Deep tunnelling of CD₃ in bromo(ethyl)silane

The CD₃ group of bromo(ethyl)silane (SMILES CC[SiH2]Br), with the dihedral Br–Si–C–C near 180°, turns about its C–C bond. In cm⁻¹, on 2π-periodic functions,

H = −3.09 d²/dφ² + V, V = 847(1 − cos 3φ)/2 + 3(1 − cos 6φ)/2.

V was fitted to MP2/def2-TZVP energies along a relaxed scan, and F = 3.09 comes from the reduced moment of inertia; the rounded numbers define H.

The ground state, of energy E₀, has period 2π/3. The lowest level whose state gains a phase exp(2πi/3) over that angle lies higher by δ. Bound δ without subtracting two energies. All claims are about this model, not about experiment.

Bounds on E₀, δ and the integrals M and R are rounded outwards (lower ones down, upper ones up), but the tabulated q± and ψ± to the nearest. Ratios, percentages and bounds on δ come from the printed numbers.

Put θ = 3φ, let ψ be the ground state, and write M = ∫ψ² dθ and R = ∫ψ⁻² dθ over one period. Write the other state as fψ, with f(θ + 2π) = exp(2πi/3)f(θ). Then δ = min 27.81∫ψ²|f′|²/∫ψ²|f|². Over any period f changes by √3|f|, so by Cauchy–Schwarz 3|f|² ≤ R∫ψ²|f′|², and δ ≥ 83.43/(MR). Since 4·3 < 847, V rises all the way from θ = 0 to π, and ψ falls. Now try f = 1 + (exp(2πi/3) − 1)t, with t(θ) = R⁻¹∫₀^θ ψ⁻². It has |f|² = 1 − 3t(1 − t), and ψ²t ≤ θ/R up to π, so ∫ψ²|f|² ≥ M − 3π²/R and δ ≤ 83.43/(MR − 3π²).

A rough E₀ is enough. With c = cos θ, exp(2.65c) has local energy 231.2043 − 349.8035c + 192.2957c² ≥ 72.1, which is Barta's lower bound. The state cos^10(θ/2) has ⟨c⟩ = 10/11 and energy 27.81·10²/76 + 847/22 + 3·21/(11·12) ≈ 36.59 + 38.50 + 0.48. So 72.1 ≤ E₀ ≤ 75.6.

Start at the barrier top with ψ = 1, ψ′ = 0, and follow ψ″ = qψ, q = (V − E₀)/27.81, into the well. By Sturm's comparison a larger q makes ψ larger. On 4 steps of 45°, use q₊ = (max V − 72.1)/27.81 or q₋ = (min V − 75.6)/27.81, with values of ψ± at each step's end:

θ | V | q₋ | q₊ | ψ₋ | ψ₊
180° to 135° | 847.0 to 724.5 | 23.33 | 27.86 | 22.2 | 31.6
135° to 90° | 724.5 to 426.5 | 12.62 | 23.46 | 426 | 1480
90° to 45° | 426.5 to 125.5 | 1.796 | 12.74 | 2110 | 28800
45° to 0° | 125.5 to 0.0 | −2.718 | 1.922 | held | 145000

The first entries are cosh(4.830π/4) and cosh(5.279π/4). ψ₋ is held constant from the step on which it would turn down, since the true ψ keeps rising. Integrating exactly, M ≤ 2∫ψ₊² ≤ 1.19×10¹⁰ and R ≤ 2∫ψ₋⁻² ≤ 0.415, which already proves δ ≥ 1.68×10⁻⁸ cm⁻¹. The table refines the steps, and its starred rows use 75.43 ≤ E₀ ≤ 75.431, from 13 plane waves and a Schur complement.

steps | M | R | δ | upper/lower | time
4 | [9510000, 1.19×10¹⁰] | [0.378, 0.415] | [1.68×10⁻⁸, 2.33×10⁻⁵] | 1400 | 2 ms
20 | [2.62×10⁸, 1.15×10⁹] | [0.3793, 0.3821] | [1.89×10⁻⁷, 8.40×10⁻⁷] | 4.4 | 2 ms
100 | [4.60×10⁸, 6.70×10⁸] | [0.3796, 0.3809] | [3.26×10⁻⁷, 4.78×10⁻⁷] | 1.47 | 7 ms
500 | [5.13×10⁸, 6.01×10⁸] | [0.37978, 0.38072] | [3.64×10⁻⁷, 4.29×10⁻⁷] | 1.18 | 40 ms
2500 | [5.24×10⁸, 5.88×10⁸] | [0.37981, 0.38070] | [3.72×10⁻⁷, 4.20×10⁻⁷] | 1.13 | 200 ms
2500* | [5.275×10⁸, 5.334×10⁸] | [0.380638, 0.380651] | [4.109×10⁻⁷, 4.156×10⁻⁷] | 1.011 | 200 ms
20000* | [5.3007×10⁸, 5.3082×10⁸] | [0.3806434, 0.3806453] | [4.1290×10⁻⁷, 4.1350×10⁻⁷] | 1.0015 | 1.3 s

At 2500 steps the rough E₀ accounts for 91% of ln(upper/lower). In the end E₀ is known to 0.001 cm⁻¹ and δ to 6.0×10⁻¹⁰, or 0.15% of itself; subtraction would need both levels to 12 digits (uncertified, it gives 4.1320×10⁻⁷). Half a tunnelling period of the CD₃ group in bromo(ethyl)silane is about 4.0×10⁻⁵ s. Mathieu's deep-well formula 166.86·√(2/π)·s^(3/4)·exp(−4√s), with s = 847/27.81 ≈ 30.4567 and the term 3(1 − cos 6φ)/2 ignored, gives 4.47×10⁻⁷, or 1.08 times the lower bound.

Gaps and ratios use the printed bounds unless stated. Intermediate decimals and uncertified values are each rounded from full precision. The final bounds are the row with 20000 steps, and the worked staircase is the first row.